CO₃²⁸⁺ as an even chain: a lower bound from the local energy of a Jastrow function, built term by term from a shortlist

Two electrons move around these fixed nuclei, with positions (x, y, z) in bohr:
  1: charge 6 at (0, 0, −0.701)
  2: charge 8 at (0, 0, −0.301)
  3: charge 8 at (0, 0, 0.099)
  4: charge 8 at (0, 0, 0.499)
E is the ground-state energy. In atomic units, without the constant repulsion between the nuclei, H = −∇²/2 + V, where ∇ acts on the coordinates of both electrons, u is the distance between them, and V is 1/u plus the sum over electrons and nuclei of −(charge)/(distance). Write Δ for ∇².
A variational calculation with many Gaussians gives −160.819, a little above E (computed). The task is to prove a lower bound without a basis set.

Terms that are alike share a coefficient, and are written as sums:
  Σ is over all the nuclei
  Σ_A is over nucleus 1
  Σ_B is over nucleus 2
  Σ_C is over nucleus 3
  Σ_D is over nucleus 4
  Σ_K is over the pair (1, 2), 0.40 apart
  Σ_L is over the pair (2, 3), 0.40 apart
Inside a sum, a is an electron's distance from the first nucleus and b from the second. So |∇a| = 1 and Δa = 2/a, and c = ∇a·∇b is the cosine of the angle between the directions to the two nuclei. Also r² = x² + y² + z². A term for one electron stands for its sum over both.
Terms for both electrons depend on u and, inside a sum, on the electrons' distances a₁ and a₂ from the nucleus, on Hylleraas's coordinates s = a₁ + a₂ and t = a₁ − a₂, and on the scalar product h of their positions measured from it. In those terms p = a₁a₂, and c is instead h/p, the cosine of the angle between the electrons. Then
  |∇s|² = 2, |∇t|² = 2, |∇u|² = 2, |∇h|² = (s² + t²)/2, ∇s·∇t = 0, ∇s·∇u = s(1 − c)/u, ∇s·∇h = sc, ∇t·∇u = t(1 + c)/u, ∇t·∇h = −tc, ∇u·∇h = −u, Δs = 2s/p, Δt = −2t/p, Δu = 4/u, Δh = 0.

The local energy of φ = exp(−S) is
  W = Hφ/φ = V + ΔS/2 − |∇S|²/2.
For any state ψ, integration by parts gives ⟨ψ|H − W|ψ⟩ = ∫|∇ψ − ψ∇φ/φ|²/2 ≥ 0, so E ≥ inf W (Barta's inequality). Here S must be finite inside the region. It may have cusps, but no kink across a surface, which would add a delta function to W. W is concave in the coefficients of S, so optimizing them is a convex problem with one constraint for each configuration, and only a few constraints are active. Adding a multiple of f to S changes W at the rate Δf/2 − ∇S·∇f. It can raise the best bound by at most its coefficient times the sum of these rates, weighted by the active constraints' Lagrange multipliers. Limits are for ε → 0⁺. Where W diverges, the constraint is that its leading coefficient is not negative, and the rates are those of that coefficient. The rates use the printed coefficients. Multipliers and optimized values are only computed. The multipliers add up to 1, apart from those where W diverges, and negligible ones are left out. “Proved” means that W ≥ the bound was verified for all configurations by interval arithmetic on boxes, with 1/r as a coordinate far away, and with each pole bounded through its coefficient. In six dimensions that is costly, so only the last S is proved. To keep it affordable, the optimization holds the coefficient of each pole at a nucleus above 0.096, and that of 1/u above 0.15. The proved bound is rounded down, and the gaps and the final percentage come from the printed energies.

Start with S = α Σ_A(a) + β Σ_B(a) + γ Σ_C(a) + δ Σ_D(a), a product of orbitals on all the nuclei. W's poles at the nuclei must not be negative, so α ≥ 6, β ≥ 8, γ ≥ 8 and δ ≥ 8. But far away all the ∇a are parallel, so |∇S|² tends to at least 1800, and the best bound is only −900. S needs each cusp only near its own nucleus.

The first new term comes from a scan of logarithms and reciprocals of sums over the nuclei, with constants sized from the charges and the variational calculation. Every candidate in turn is added, with all the coefficients roughly optimized, and one is picked by how much of the gap to the computed E it closes, with a penalty for its length. The other candidates shown are sampled afterwards, favouring those that gain, but leaving out any that beat it or nearly tie.

Round 1. About 220 candidates are tried for a term ηf, including these:
  f = 1/Σ(1/(1 + a)), for which, with m for the sum, ∇m = Σ((−1/(1 + a)²)∇a), Δm = Σ(2/(1 + a)³ − 2/(a(1 + a)²)) and Δf = 2|∇m|²/m³ − Δm/m².
  f = ln(Σ_A(exp(−15a)) + Σ_B(exp(−15a)) + Σ_C(exp(−15a)) + 0.7 Σ_D(exp(−15a))).
  f = ln(Σ(exp(−8a))), for which, with m for the sum, ∇m = Σ((−8 exp(−8a))∇a), Δm = Σ((64 − 16/a) exp(−8a)) and Δf = Δm/m − |∇m|²/m².
  f = ln(Σ(1/(1 + a)⁴)), for which, with m for the sum, ∇m = Σ((−4/(1 + a)⁵)∇a), Δm = Σ(20/(1 + a)⁶ − 8/(a(1 + a)⁵)) and Δf = Δm/m − |∇m|²/m².
  f = ln(Σ(1/(0.1 + a²))), for which, with m for the sum, ∇m = Σ((−2a/(0.1 + a²)²)∇a), Δm = Σ(8a²/(0.1 + a²)³ − 6/(0.1 + a²)²) and Δf = Δm/m − |∇m|²/m².
With all the coefficients optimized again:
  f | best η | bound
  1/Σ(1/(1 + a)) | 100 | −180
  ln(Σ_A(exp(−15a)) + Σ_B(exp(−15a)) + Σ_C(exp(−15a)) + 0.7 Σ_D(exp(−15a))) | −0.45 | −200
  ln(Σ(exp(−8a))) | −1.0 | −169
  ln(Σ(1/(1 + a)⁴)) | −3.6 | −181
  ln(Σ(1/(0.1 + a²))) | no gain (meaning under about 1% of what is left to gain)
Keep ln(Σ(exp(−8a))), so that S = α Σ_A(a) + β Σ_B(a) + γ Σ_C(a) + δ Σ_D(a) + η ln(Σ(exp(−8a))).
Refined further, the optimum has η ≈ −1.01, δ ≈ 1.21, γ ≈ 0.639, β ≈ 0.639 and α ≈ 0.935, and before rounding gives inf W ≈ −169.4 (computed), which leaves a gap of 8.6 to the computed E.
At the optimum, the active constraints are:
  (1) electron 1 at (−0.15, 0, 0.2), 0.18 from nucleus 3; electron 2 at (0.11, 0, −0.08), 0.21 from nucleus 3; u ≈ 0.38: multiplier 0.64
  (2) electron 1 at (−0.001, 0, −0.375), 0.074 from nucleus 2; electron 2 at (0.117, 0, 0.204), 0.16 from nucleus 3; u ≈ 0.59: multiplier 0.24
  (3) electron 1 at (0, 0, 0.68), 0.18 from nucleus 4; electron 2 at (0, 0, −0.08), 0.18 from nucleus 3; u ≈ 0.76: multiplier 0.12
  (4) electron 1 at (ε, 0, 0.099), on nucleus 3; electron 2 at (0.01, 0, −1.08), 0.38 from nucleus 1; u ≈ 1.2: εW → γ − 7.39η − 8 (to three digits), multiplier 2.8
  (5) electron 1 at (ε, 0, −0.301), on nucleus 2; electron 2 at (0.17, 0, −0.06), 0.23 from nucleus 3; u ≈ 0.29: εW → β − 7.39η − 8 (to three digits), multiplier 0.073

Later terms often gain nothing until others are there, so a larger search, which is not shown, first makes a shortlist. From about 360 simple terms, sized in the same way, it adds many to S, picking each to reduce the mean square of W's shortfall below a goal near the computed E. It then drops the least useful of them until eight are left, and repeats the adding and dropping twice more.
The later rounds go back to the S of round 1, and only decide in what order to add these terms, and when to stop. Each optimizes roughly with every unused one, then fully with the three that look best, and keeps the best of those. Their pairs are tried too, and the best pair is kept instead if it does clearly better and none of the three gains much alone. Only then are the pairs shown, without near-ties. A few other terms are drawn at random for comparison. They are never kept, and are left out if they nearly tie with the best of the three, or beat it.

Round 2. The shortlist has eight candidates for a term ζf, and these look best:
  f = ln(Σ_A(exp(−6a)) + Σ_B(exp(−6a)) + Σ_C(exp(−6a)) + 0.2 Σ_D(exp(−6a))).
  f = ln(0.1 Σ_A(exp(−8a)) + Σ_B(exp(−8a)) + Σ_C(exp(−8a)) + Σ_D(exp(−8a))).
  f = ln(Σ_A(exp(−8a)) + Σ_B(exp(−8a)) + 2 Σ_C(exp(−8a)) + Σ_D(exp(−8a))).
Others, for comparison:
  f = Σ_A(ln(0.2 + s)), Δf = Σ_A(2s/(p(0.2 + s)) − 2/(0.2 + s)²).
  f = Σ_L(ab/(0.05 + a + b)), Δf = Σ_L(2a/(b(0.05 + a + b)) + 2b/(a(0.05 + a + b)) + 2c/(0.05 + a + b) − 2a(2 + c)/(0.05 + a + b)² − 2b(2 + c)/(0.05 + a + b)² + 4ab(1 + c)/(0.05 + a + b)³).
  f = Σ_K((a − b)²/(a + b)²), Δf = Σ_K(4(a − b)/(a(a + b)²) − 4(a − b)/(b(a + b)²) + 4(1 − c)/(a + b)² − 4(a − b)²/(a(a + b)³) − 4(a − b)²/(b(a + b)³) + 12(1 + c)(a − b)²/(a + b)⁴).
With all the coefficients optimized again:
  f | rates at (1), (2), (3), (4), (5) | weighted sum | best ζ | bound
  ln(Σ_A(exp(−6a)) + Σ_B(exp(−6a)) + Σ_C(exp(−6a)) + 0.2 Σ_D(exp(−6a))) | 17, −16, 33, −5.4, −5.1 | −4.5 | −0.74 | −167.4
  ln(0.1 Σ_A(exp(−8a)) + Σ_B(exp(−8a)) + Σ_C(exp(−8a)) + Σ_D(exp(−8a))) | 31.5, −27.0, 41.9, −7.40, −7.64 | −2.6 | −0.83 | −168.3
  ln(Σ_A(exp(−8a)) + Σ_B(exp(−8a)) + 2 Σ_C(exp(−8a)) + Σ_D(exp(−8a))) | 27, −20, 40, −7.7, −7.1 | −4.8 | −0.51 | −168.4
  Σ_A(ln(0.2 + s)) | −1.0, 4.7, −3.6, 0, 0 | 0.056 | no gain
  Σ_L(ab/(0.05 + a + b)) | −2.3, 2.0, −5.1, 0.89, 0.89 | 0.95 | 0.40 | −169.2
  Σ_K((a − b)²/(a + b)²) | 0.97, 9.4, −4.0, 0, −10 | 1.7 | no gain
Keep ln(Σ_A(exp(−6a)) + Σ_B(exp(−6a)) + Σ_C(exp(−6a)) + 0.2 Σ_D(exp(−6a))), so that S = α Σ_A(a) + β Σ_B(a) + γ Σ_C(a) + δ Σ_D(a) + η ln(Σ(exp(−8a))) + ζ ln(Σ_A(exp(−6a)) + Σ_B(exp(−6a)) + Σ_C(exp(−6a)) + 0.2 Σ_D(exp(−6a))).
Refined further, the optimum has ζ ≈ −0.736, η ≈ −0.556, δ ≈ 0.942, γ ≈ 0.0355, β ≈ 0.727 and α ≈ 0.293, and before rounding gives inf W ≈ −167.4 (computed), which leaves a gap of 6.6.
At the optimum, the active constraints are:
  (1) electron 1 at (0.16, 0, −0.07), 0.23 from nucleus 3; electron 2 at (−0.16, 0, −0.07), 0.23 from nucleus 3; u ≈ 0.32: multiplier 0.64
  (2) electron 1 at (0, 0, 0.56), 0.061 from nucleus 4; electron 2 at (0.07, 0, −0.08), 0.19 from nucleus 3; u ≈ 0.64: multiplier 0.24
  (3) electron 1 at (−0.08, 0, −0.38), 0.11 from nucleus 2; electron 2 at (0.12, 0, −0.03), 0.18 from nucleus 3; u ≈ 0.40: multiplier 0.12
  (4) electron 1 at (ε, 0, 0.099), on nucleus 3; electron 2 at (0.13, 0, −0.29), 0.13 from nucleus 2; u ≈ 0.41: εW → γ − 7.39η − 5.37ζ − 8 (to three digits), multiplier 2.2

Round 3. The shortlist has seven candidates for a term κf, and these look best:
  f = u/(0.5 + u), Δf = 4/(u(0.5 + u)) − 8/(0.5 + u)² + 4u/(0.5 + u)³.
  f = ln(Σ_A(exp(−6a)) + Σ_B(exp(−6a)) + Σ_C(exp(−6a)) + 0.03 Σ_D(exp(−6a))).
  f = ln(Σ_A(exp(−8a)) + Σ_B(exp(−8a)) + 2 Σ_C(exp(−8a)) + Σ_D(exp(−8a))).
Others, for comparison:
  f = Σ_B(u/(0.3 + s)²), Δf = Σ_B(4/(u(0.3 + s)²) − 4s(1 − c)/(u(0.3 + s)³) − 4su/(p(0.3 + s)³) + 12u/(0.3 + s)⁴).
  f = Σ_D(ln(0.005 + a²)), Δf = Σ_D(6/(0.005 + a²) − 4a²/(0.005 + a²)²).
  f = Σ_A(1/((0.02 + a₁²)(0.02 + a₂²))).
With all the coefficients optimized again:
  f | rates at (1), (2), (3), (4) | weighted sum | best κ | bound
  u/(0.5 + u) | −6.4, −4.1, −3.5, 0 | −5.5 | −0.14 | −166.8
  ln(Σ_A(exp(−6a)) + Σ_B(exp(−6a)) + Σ_C(exp(−6a)) + 0.03 Σ_D(exp(−6a))) | 22, 28, 3.1, −5.4 | 9.3 | 0.19 | −166.5
  ln(Σ_A(exp(−8a)) + Σ_B(exp(−8a)) + 2 Σ_C(exp(−8a)) + Σ_D(exp(−8a))) | 34, −40, 8.2, −7.7 | −3.8 | −0.29 | −166.7
  Σ_B(u/(0.3 + s)²) | −9.5, −1.0, −17, 0 | −8.4 | −0.038 | −167.1
  Σ_D(ln(0.005 + a²)) | −9.7, 93, −20, 0 | 14 | no gain
  Σ_A(1/((0.02 + a₁²)(0.02 + a₂²))) | 46, 27, −250, 0 | 5.9 | no gain
Keep ln(Σ_A(exp(−6a)) + Σ_B(exp(−6a)) + Σ_C(exp(−6a)) + 0.03 Σ_D(exp(−6a))), so that S = α Σ_A(a) + β Σ_B(a) + γ Σ_C(a) + δ Σ_D(a) + η ln(Σ(exp(−8a))) + ζ ln(Σ_A(exp(−6a)) + Σ_B(exp(−6a)) + Σ_C(exp(−6a)) + 0.2 Σ_D(exp(−6a))) + κ ln(Σ_A(exp(−6a)) + Σ_B(exp(−6a)) + Σ_C(exp(−6a)) + 0.03 Σ_D(exp(−6a))).
Refined further, the optimum has κ ≈ 0.188, ζ ≈ −1.19, η ≈ −0.361, δ ≈ 0.992, γ ≈ 0.0464, β ≈ 0.383 and α ≈ 0.641, and before rounding gives inf W ≈ −166.5 (computed), which leaves a gap of 5.7.
At the optimum, the active constraints are:
  (1) electron 1 at (−0.095, 0.001, −0.323), 0.098 from nucleus 2; electron 2 at (0.14, 0, 0.103), 0.14 from nucleus 3; u ≈ 0.49: multiplier 0.75
  (2) electron 1 at (0.17, 0, 0.16), 0.18 from nucleus 3; electron 2 at (−0.1, 0, −0.11), 0.22 from nucleus 2; u ≈ 0.38: multiplier 0.23
  (3) electron 1 at (0, 0, 0.58), 0.081 from nucleus 4; electron 2 at (0.03, 0, −0.08), 0.18 from nucleus 3; u ≈ 0.66: multiplier 0.02
  (4) electron 1 at (ε, 0, 0.099), on nucleus 3; electron 2 at (0.13, 0, −0.29), 0.13 from nucleus 2; u ≈ 0.41: εW → γ − 7.39η − 5.37ζ − 5.45κ − 8 (to three digits), multiplier 2

Round 4. The shortlist has six candidates for a term νf, and these look best:
  f = ln(0.1 Σ_A(exp(−8a)) + Σ_B(exp(−8a)) + Σ_C(exp(−8a)) + Σ_D(exp(−8a))).
  f = u/(0.5 + u).
  f = Σ_K((a − b)³), Δf = Σ_K(−6a²/b + 30a + 6b²/a − 30b − 12ac + 12bc).
Another, for comparison:
  f = Σ(t²/(1 + s + u)), Δf = Σ(4/(1 + s + u) − 4t²/(p(1 + s + u)) − 4t²(2 + c)/(u(1 + s + u)²) − 2st²/(p(1 + s + u)²) + 4st²(1 − c)/(u(1 + s + u)³) + 8t²/(1 + s + u)³).
One term drawn for comparison is left out, because its weighted sum of rates is unreliable.
With all the coefficients optimized again:
  f | rates at (1), (2), (3), (4) | weighted sum | best ν | bound
  ln(0.1 Σ_A(exp(−8a)) + Σ_B(exp(−8a)) + Σ_C(exp(−8a)) + Σ_D(exp(−8a))) | 3.8, 34, −14, −7.4 | −4.4 | −0.84 | −165.0
  u/(0.5 + u) | −4.3, −4.8, −4.0, 0 | −4.4 | −0.16 | −166.1
  Σ_K((a − b)³) | 1.9, −0.53, −1.5, 0 | 1.3 | 1.3 | −165.6
  Σ(t²/(1 + s + u)) | 0.94, 1.7, −11, −0.50 | −0.12 | no gain
Keep ln(0.1 Σ_A(exp(−8a)) + Σ_B(exp(−8a)) + Σ_C(exp(−8a)) + Σ_D(exp(−8a))), so that S = α Σ_A(a) + β Σ_B(a) + γ Σ_C(a) + δ Σ_D(a) + η ln(Σ(exp(−8a))) + ζ ln(Σ_A(exp(−6a)) + Σ_B(exp(−6a)) + Σ_C(exp(−6a)) + 0.2 Σ_D(exp(−6a))) + κ ln(Σ_A(exp(−6a)) + Σ_B(exp(−6a)) + Σ_C(exp(−6a)) + 0.03 Σ_D(exp(−6a))) + ν ln(0.1 Σ_A(exp(−8a)) + Σ_B(exp(−8a)) + Σ_C(exp(−8a)) + Σ_D(exp(−8a))).
Refined further, the optimum has ν ≈ −0.838, κ ≈ 0.396, ζ ≈ −1.51, η ≈ 0.596, δ ≈ 0.822, γ ≈ 0.349, β ≈ 0.447 and α ≈ 0.392, and before rounding gives inf W ≈ −165 (computed), which leaves a gap of 4.2.
At the optimum, the active constraints are:
  (1) electron 1 at (0.13, 0, 0.02), 0.15 from nucleus 3; electron 2 at (−0.16, 0, 0.17), 0.18 from nucleus 3; u ≈ 0.33: multiplier 0.74
  (2) electron 1 at (−0.15, 0, 0.07), 0.15 from nucleus 3; electron 2 at (0.15, 0, 0.07), 0.15 from nucleus 3; u ≈ 0.30: multiplier 0.12
  (3) electron 1 at (0, 0, −0.34), 0.039 from nucleus 2; electron 2 at (0.12, 0, 0.1), 0.12 from nucleus 3; u ≈ 0.46: multiplier 0.06
  (4) electron 1 at (−0.07, 0, 0.48), 0.073 from nucleus 4; electron 2 at (0.09, 0, 0.02), 0.12 from nucleus 3; u ≈ 0.49: multiplier 0.06
  (5) electron 1 at (0.1, 0, 0.06), 0.11 from nucleus 3; electron 2 at (−0.02, 0, −0.59), 0.11 from nucleus 1; u ≈ 0.66: multiplier 0.02
  (6) electron 1 at (ε, 0, 0.099), on nucleus 3; electron 2 at (0.13, 0, −0.29), 0.13 from nucleus 2; u ≈ 0.41: εW → γ − 7.39η − 5.37ζ − 5.45κ − 7.4ν − 8 (to three digits), multiplier 3

Round 5. The shortlist has five candidates for a term τf, and these look best:
  f = Σ_L(1/(0.005 + ab)), Δf = Σ_L(−2a/(b(0.005 + ab)²) − 2b/(a(0.005 + ab)²) − 2c/(0.005 + ab)² + 2a²/(0.005 + ab)³ + 2b²/(0.005 + ab)³ + 4abc/(0.005 + ab)³).
  f = u/(0.5 + u).
  f = ln(Σ_A(exp(−8a)) + Σ_B(exp(−8a)) + 2 Σ_C(exp(−8a)) + Σ_D(exp(−8a))).
Others, for comparison:
  f = Σ_B(1/((0.02 + a₁²)(0.02 + a₂²))).
  f = Σ_A(t²/(0.3 + s + u)), Δf = Σ_A(4/(0.3 + s + u) − 4t²/(p(0.3 + s + u)) − 4t²(2 + c)/(u(0.3 + s + u)²) − 2st²/(p(0.3 + s + u)²) + 4st²(1 − c)/(u(0.3 + s + u)³) + 8t²/(0.3 + s + u)³).
  f = Σ(t²u/(1 + s)³), Δf = Σ(4t²(2 + c)/(u(1 + s)³) + 4u/(1 + s)³ − 4t²u/(p(1 + s)³) + 6st²(c − 1)/(u(1 + s)⁴) − 6st²u/(p(1 + s)⁴) + 24t²u/(1 + s)⁵).
  f = ln(Σ_A(exp(−10a)) + Σ_B(exp(−10a)) + Σ_C(exp(−10a)) + 0.2 Σ_D(exp(−10a))).
With all the coefficients optimized again:
  f | rates at (1), (2), (3), (4), (5), (6) | weighted sum | best τ | bound
  Σ_L(1/(0.005 + ab)) | 1300, 1600, 5700, 710, 1300, −16000 | −46000 | −0.0000070 | −164.7
  u/(0.5 + u) | −8.7, −9.5, −5.0, −3.4, −0.97, 0 | −8.1 | −0.17 | −163.9
  ln(Σ_A(exp(−8a)) + Σ_B(exp(−8a)) + 2 Σ_C(exp(−8a)) + Σ_D(exp(−8a))) | 33, 31, −110, −47, −66, −7.7 | −5.7 | −0.22 | −164.1
  Σ_B(1/((0.02 + a₁²)(0.02 + a₂²))) | 820, 950, −19000, 36, 1800, 0 | −380 | no gain
  Σ_A(t²/(0.3 + s + u)) | 0.15, 0.92, −5.3, −1.0, −8.7, 0 | −0.33 | no gain
  Σ(t²u/(1 + s)³) | 0.35, 0.49, −3.5, −1.0, −1.2, −0.17 | −0.49 | no gain
  ln(Σ_A(exp(−10a)) + Σ_B(exp(−10a)) + Σ_C(exp(−10a)) + 0.2 Σ_D(exp(−10a))) | 44, 41, −150, −47, −91, −9.8 | −5.6 | −0.056 | −164.8
Keep u/(0.5 + u), so that S = α Σ_A(a) + β Σ_B(a) + γ Σ_C(a) + δ Σ_D(a) + η ln(Σ(exp(−8a))) + ζ ln(Σ_A(exp(−6a)) + Σ_B(exp(−6a)) + Σ_C(exp(−6a)) + 0.2 Σ_D(exp(−6a))) + κ ln(Σ_A(exp(−6a)) + Σ_B(exp(−6a)) + Σ_C(exp(−6a)) + 0.03 Σ_D(exp(−6a))) + ν ln(0.1 Σ_A(exp(−8a)) + Σ_B(exp(−8a)) + Σ_C(exp(−8a)) + Σ_D(exp(−8a))) + τu/(0.5 + u).
Refined further, the optimum has τ ≈ −0.172, ν ≈ −0.839, κ ≈ 0.353, ζ ≈ −1.39, η ≈ 0.545, δ ≈ 0.91, γ ≈ 0.393, β ≈ 0.469 and α ≈ 0.531, and before rounding gives inf W ≈ −163.9 (computed), which leaves a gap of 3.1.
At the optimum, the active constraints with the largest multipliers, apart from those where W diverges, are:
  (1) electron 1 at (0.12, 0, 0.086), 0.12 from nucleus 3; electron 2 at (0.126, 0, −0.304), 0.13 from nucleus 2; u ≈ 0.39: multiplier 0.66
  (2) electron 1 at (0.14, 0, 0.2), 0.17 from nucleus 3; electron 2 at (0.12, 0, −0.11), 0.23 from nucleus 2; u ≈ 0.31: multiplier 0.18
  (3) electron 1 at (−0.15, 0, 0.2), 0.18 from nucleus 3; electron 2 at (0.13, 0, −0.07), 0.21 from nucleus 3; u ≈ 0.39: multiplier 0.09
  (4) electron 1 at (0.12, 0, 0.08), 0.12 from nucleus 3; electron 2 at (0.11, 0, −0.6), 0.15 from nucleus 1; u ≈ 0.68: multiplier 0.04

Round 6. The shortlist has four candidates for a term ξf, and these look best:
  f = Σ_K((a − b)³).
  f = Σ(t²/(0.2 + u)²), Δf = Σ(4/(0.2 + u)² − 4t²/(p(0.2 + u)²) − 8t²(2 + c)/(u(0.2 + u)³) + 12t²/(0.2 + u)⁴).
  f = Σ_L(1/(0.005 + ab)).
Others, for comparison:
  f = Σ_A(t²/(0.3 + s + u)).
  f = u/(0.2 + u), Δf = 4/(u(0.2 + u)) − 8/(0.2 + u)² + 4u/(0.2 + u)³.
  f = Σ_A(a²/(0.2 + a)), Δf = Σ_A(6/(0.2 + a) − 6a/(0.2 + a)² + 2a²/(0.2 + a)³).
  f = Σ_L(ln(0.05 + ab)), Δf = Σ_L(2a/(b(0.05 + ab)) + 2b/(a(0.05 + ab)) + 2c/(0.05 + ab) − a²/(0.05 + ab)² − b²/(0.05 + ab)² − 2abc/(0.05 + ab)²).
With all the coefficients optimized again:
  f | best ξ | bound
  Σ_K((a − b)³) | 0.49 | −163.77
  Σ(t²/(0.2 + u)²) | −0.016 | −163.68
  Σ_L(1/(0.005 + ab)) | −0.0000062 | −163.73
  Σ_A(t²/(0.3 + s + u)) | no gain
  u/(0.2 + u) | no gain
  Σ_A(a²/(0.2 + a)) | no gain
  Σ_L(ln(0.05 + ab)) | no gain
Some pairs, as ξf + θg:
  f | g | best ξ, θ | bound
  Σ(t²/(0.2 + u)²) | Σ_L(1/(0.005 + ab)) | −0.016, −0.0000075 | −163.5
  Σ(t²/(0.2 + u)²) | Σ_K((a − b)³) | −0.015, 0.52 | −163.6
Keep Σ(t²/(0.2 + u)²) and Σ_L(1/(0.005 + ab)), so that S = α Σ_A(a) + β Σ_B(a) + γ Σ_C(a) + δ Σ_D(a) + η ln(Σ(exp(−8a))) + ζ ln(Σ_A(exp(−6a)) + Σ_B(exp(−6a)) + Σ_C(exp(−6a)) + 0.2 Σ_D(exp(−6a))) + κ ln(Σ_A(exp(−6a)) + Σ_B(exp(−6a)) + Σ_C(exp(−6a)) + 0.03 Σ_D(exp(−6a))) + ν ln(0.1 Σ_A(exp(−8a)) + Σ_B(exp(−8a)) + Σ_C(exp(−8a)) + Σ_D(exp(−8a))) + τu/(0.5 + u) + ξ Σ(t²/(0.2 + u)²) + θ Σ_L(1/(0.005 + ab)).
Refined further, the optimum has θ ≈ −0.00000739, ξ ≈ −0.0163, τ ≈ −0.21, ν ≈ −0.828, κ ≈ 0.374, ζ ≈ −1.37, η ≈ 0.525, δ ≈ 0.981, γ ≈ 0.398, β ≈ 0.51 and α ≈ 0.606, and before rounding gives inf W ≈ −163.47 (computed), which leaves a gap of 2.7.
At the optimum, the active constraints with the largest multipliers, apart from those where W diverges, are:
  (1) electron 1 at (0.01, 0.105, 0.09), 0.11 from nucleus 3; electron 2 at (0.13, 0, −0.297), 0.13 from nucleus 2; u ≈ 0.42: multiplier 0.39
  (2) electron 1 at (0.064, 0.048, 0.071), 0.085 from nucleus 3; electron 2 at (0.155, 0, −0.153), 0.21 from nucleus 2; u ≈ 0.25: multiplier 0.21
  (3) electron 1 at (−0.17, 0, 0.15), 0.18 from nucleus 3; electron 2 at (0.17, 0, 0.15), 0.18 from nucleus 3; u ≈ 0.34: multiplier 0.12
  (4) electron 1 at (−0.15, 0, 0.17), 0.17 from nucleus 3; electron 2 at (0.14, 0, −0.1), 0.24 from nuclei 2 and 3; u ≈ 0.40: multiplier 0.07

Round 7. The shortlist has two candidates for a term ωf:
  f = ln(Σ_A(exp(−8a)) + Σ_B(exp(−8a)) + 2 Σ_C(exp(−8a)) + Σ_D(exp(−8a))).
  f = Σ_K((a − b)³).
Others, for comparison:
  f = Σ_A(u/(0.3 + s)), Δf = Σ_A(4/(u(0.3 + s)) − 2s(1 − c)/(u(0.3 + s)²) − 2su/(p(0.3 + s)²) + 4u/(0.3 + s)³).
  f = Σ_A(1/(0.005 + a²)), Δf = Σ_A(8a²/(0.005 + a²)³ − 6/(0.005 + a²)²).
With all the coefficients optimized again:
  f | best ω | bound
  ln(Σ_A(exp(−8a)) + Σ_B(exp(−8a)) + 2 Σ_C(exp(−8a)) + Σ_D(exp(−8a))) | −0.22 | −163.27
  Σ_K((a − b)³) | 0.74 | −163.25
  Σ_A(u/(0.3 + s)) | no gain
  Σ_A(1/(0.005 + a²)) | no gain
One pair, as ωf + σg:
  f | g | best ω, σ | bound
  Σ_K((a − b)³) | ln(Σ_A(exp(−8a)) + Σ_B(exp(−8a)) + 2 Σ_C(exp(−8a)) + Σ_D(exp(−8a))) | 0.75, −0.20 | −162.91
Keep Σ_K((a − b)³) and ln(Σ_A(exp(−8a)) + Σ_B(exp(−8a)) + 2 Σ_C(exp(−8a)) + Σ_D(exp(−8a))), so that S = α Σ_A(a) + β Σ_B(a) + γ Σ_C(a) + δ Σ_D(a) + η ln(Σ(exp(−8a))) + ζ ln(Σ_A(exp(−6a)) + Σ_B(exp(−6a)) + Σ_C(exp(−6a)) + 0.2 Σ_D(exp(−6a))) + κ ln(Σ_A(exp(−6a)) + Σ_B(exp(−6a)) + Σ_C(exp(−6a)) + 0.03 Σ_D(exp(−6a))) + ν ln(0.1 Σ_A(exp(−8a)) + Σ_B(exp(−8a)) + Σ_C(exp(−8a)) + Σ_D(exp(−8a))) + τu/(0.5 + u) + ξ Σ(t²/(0.2 + u)²) + θ Σ_L(1/(0.005 + ab)) + ω Σ_K((a − b)³) + σ ln(Σ_A(exp(−8a)) + Σ_B(exp(−8a)) + 2 Σ_C(exp(−8a)) + Σ_D(exp(−8a))).
Refined further, the optimum has σ ≈ −0.195, ω ≈ 0.758, θ ≈ −0.0000274, ξ ≈ −0.0175, τ ≈ −0.213, ν ≈ −0.736, κ ≈ 0.381, ζ ≈ −1.35, η ≈ 0.611, δ ≈ 1.04, γ ≈ 0.361, β ≈ 0.852 and α ≈ 0.306, and before rounding gives inf W ≈ −162.91 (computed), which leaves a gap of 2.1.

With the coefficients rounded one at a time, optimizing the rest again, and with room left for the interval arithmetic,
  S = 0.24 Σ_A(a) + 0.87 Σ_B(a) + 0.36 Σ_C(a) + Σ_D(a) + 0.62 ln(Σ(exp(−8a))) − 1.38 ln(Σ_A(exp(−6a)) + Σ_B(exp(−6a)) + Σ_C(exp(−6a)) + 0.2 Σ_D(exp(−6a))) + 0.4 ln(Σ_A(exp(−6a)) + Σ_B(exp(−6a)) + Σ_C(exp(−6a)) + 0.03 Σ_D(exp(−6a))) − 0.73 ln(0.1 Σ_A(exp(−8a)) + Σ_B(exp(−8a)) + Σ_C(exp(−8a)) + Σ_D(exp(−8a))) − 0.21u/(0.5 + u) − 0.018 Σ(t²/(0.2 + u)²) − 0.00003 Σ_L(1/(0.005 + ab)) + 0.8 Σ_K((a − b)³) − 0.2 ln(Σ_A(exp(−8a)) + Σ_B(exp(−8a)) + 2 Σ_C(exp(−8a)) + Σ_D(exp(−8a)))
is proved to give E ≥ −163.7. Less room was tried first, but a trial run of the proof failed or looked too costly. Without the electrons' repulsion the energy would be −164.64 (computed), so the bound recovers about 25% of what the repulsion adds.